Levels of the one-dimensional well e^(−x²) + e^(−9x²), from integrals of the potential

On the whole line, H = −d²/dx² − g v(x), with v = e^(−x²) + e^(−9x²). Write its levels as −κ², with κ₁ > κ₂ > …. Bound κ₁ for g = 0.3, 1, 2.4, 5, 8 and 25, using only integrals of v and its derivatives. Relative errors are in brackets.

Bounds are rounded outwards (lower ones down, upper ones up). Percentages come from the printed numbers.

The Faddeev–Zakharov trace identities say that Σκ = I₁ + m₀, Σκ³ = I₃ − 3m₂, Σκ⁵ = I₅ + 5m₄ and Σκ⁷ = I₇ − 7m₆. The I are the Korteweg–de Vries integrals below, and mₙ = −∫₀^∞ kⁿ ln|t(k)| dk/π, where t is the transmission amplitude. Since |t| ≤ 1, the mₙ are moments of a positive measure, and dropping them gives bounds that alternate in direction.

Here v′ = −2x(1 + 9e^(−8x²))e^(−x²) and v″ = (4x² − 2)e^(−x²) + (324x² − 18)e^(−9x²). Over the whole line, and enclosed in interval arithmetic,
∫v = 4√π/3 ≈ 2.363272
∫v² = (3√10 + 10√2)√π/15 ≈ 2.792084
∫v³ = (297√19 + 513√11 + 836√3)√π/1881 ≈ 4.187567
∫v⁴ = (70 + 30√7 + 63√5 + 70√3)√π/105 ≈ 6.946135
∫v′² = (2√2 + 9√10/25)√π ≈ 7.031053
∫vv′² = 8√3 √π/9 + 38√11 √π/121 + 198√19 √π/361 ≈ 8.812532
∫v″² = 3(14√2 + 0.648√10)√π ≈ 116.1745

I₁ = (1/4)∫gv ≈ 0.590818g
I₃ = (3/16)∫g²v² ≈ 0.523516g²
I₅ = (5/32)∫(g³v³ − g²v′²/2) ≈ 0.654307g³ − 0.549301g²
I₇ = (35/256)∫(g⁴v⁴ − 2g³vv′² + g²v″²/5) ≈ 0.949667g⁴ − 2.40968g³ + 3.17665g²

For g ≤ 2.4 there is exactly one level: I₁ > 0 requires one, a wall at x = 0 removes at most one, and a validated node count finds none on either side of it. So κ₁ lies above I₁ and I₅^(1/5) (if I₅ > 0), and below I₃^(1/3) and I₇^(1/7). Cauchy–Schwarz does better: m₂² ≤ m₀m₄ raises the lower bound, and m₄² ≤ m₂m₆ lowers the upper one. Errors are measured from the middle of the node count's interval.
- g = 0.3: the four integrals are about 0.177245, 0.0471164, −0.0317708 and 0.228529. So κ₁ is above 0.177 (40%), and below 0.362 (23%) and 0.810 (175%). Cauchy–Schwarz leaves 0.203 (31%) to 0.348 (18%), and node counting gives 0.2947 < κ₁ < 0.2948.
- g = 1: the four integrals are about 0.590818, 0.523516, 0.105006 and 1.71664. So κ₁ is above 0.590 (24%) and 0.637 (18%), and below 0.806 (4.2%) and 1.081 (40%). Cauchy–Schwarz leaves 0.722 (6.6%) to 0.794 (2.7%), and node counting gives 0.7733 < κ₁ < 0.7734.
- g = 2.4: the four integrals are about 1.41796, 3.01545, 5.88117 and 16.4938. So κ₁ is above 1.417 (1.6%) and 1.425 (1.0%), and below 1.4448 (0.36%) and 1.493 (3.7%). Cauchy–Schwarz leaves 1.4335 (0.43%) to 1.4408 (0.077%), and node counting gives 1.43968 < κ₁ < 1.43969.

With any number of levels, κ₁³ ≤ I₃, κ₁⁷ ≤ I₇ and κ₁² ≥ I₅/I₃. If κ₁³ has to exceed I₃/2, then κ₁⁵ + (I₃ − κ₁³)^(5/3) ≥ I₅ is stronger.
- g = 5: the four integrals are about 2.95409, 13.0879, 68.0559 and 371.748. So κ₁ is below 2.357 (1.3%) and 2.3291 (0.13%), and above 2.280 (2.0%) and 2.3232 (0.12%). As I₁ exceeds the best upper bound, there are at least two levels. Node counting gives 2.32601 < κ₁ < 2.32602, and numerically κ ≈ 2.326 and 0.7696, whose cubes make up 99.6% of I₃.
- g = 8: the four integrals are about 4.72654, 33.5050, 299.850 and 2859.39. So κ₁ is below 3.23 (3.7%) and 3.1172 (0.084%), and above 2.99 (4.0%) and 3.1131 (0.048%). As I₁ exceeds the best upper bound, there are at least two levels. Node counting gives 3.11458 < κ₁ < 3.11459, and numerically κ ≈ 3.115, 1.474 and 0.2790, whose cubes make up 99.8% of I₃.
- g = 25: the four integrals are about 14.7705, 327.198, 9880.23 and 335298. So κ₁ is below 6.90 (13%) and 6.157 (1.1%), and above 5.49 (9.9%) and 5.69 (6.6%). As I₁ exceeds twice the best upper bound, there are at least three levels. Node counting gives 6.0902 < κ₁ < 6.0903, and numerically κ ≈ 6.090, 4.198, 2.846, 1.622 and 0.03302, whose cubes make up all but at most 0.01% of I₃.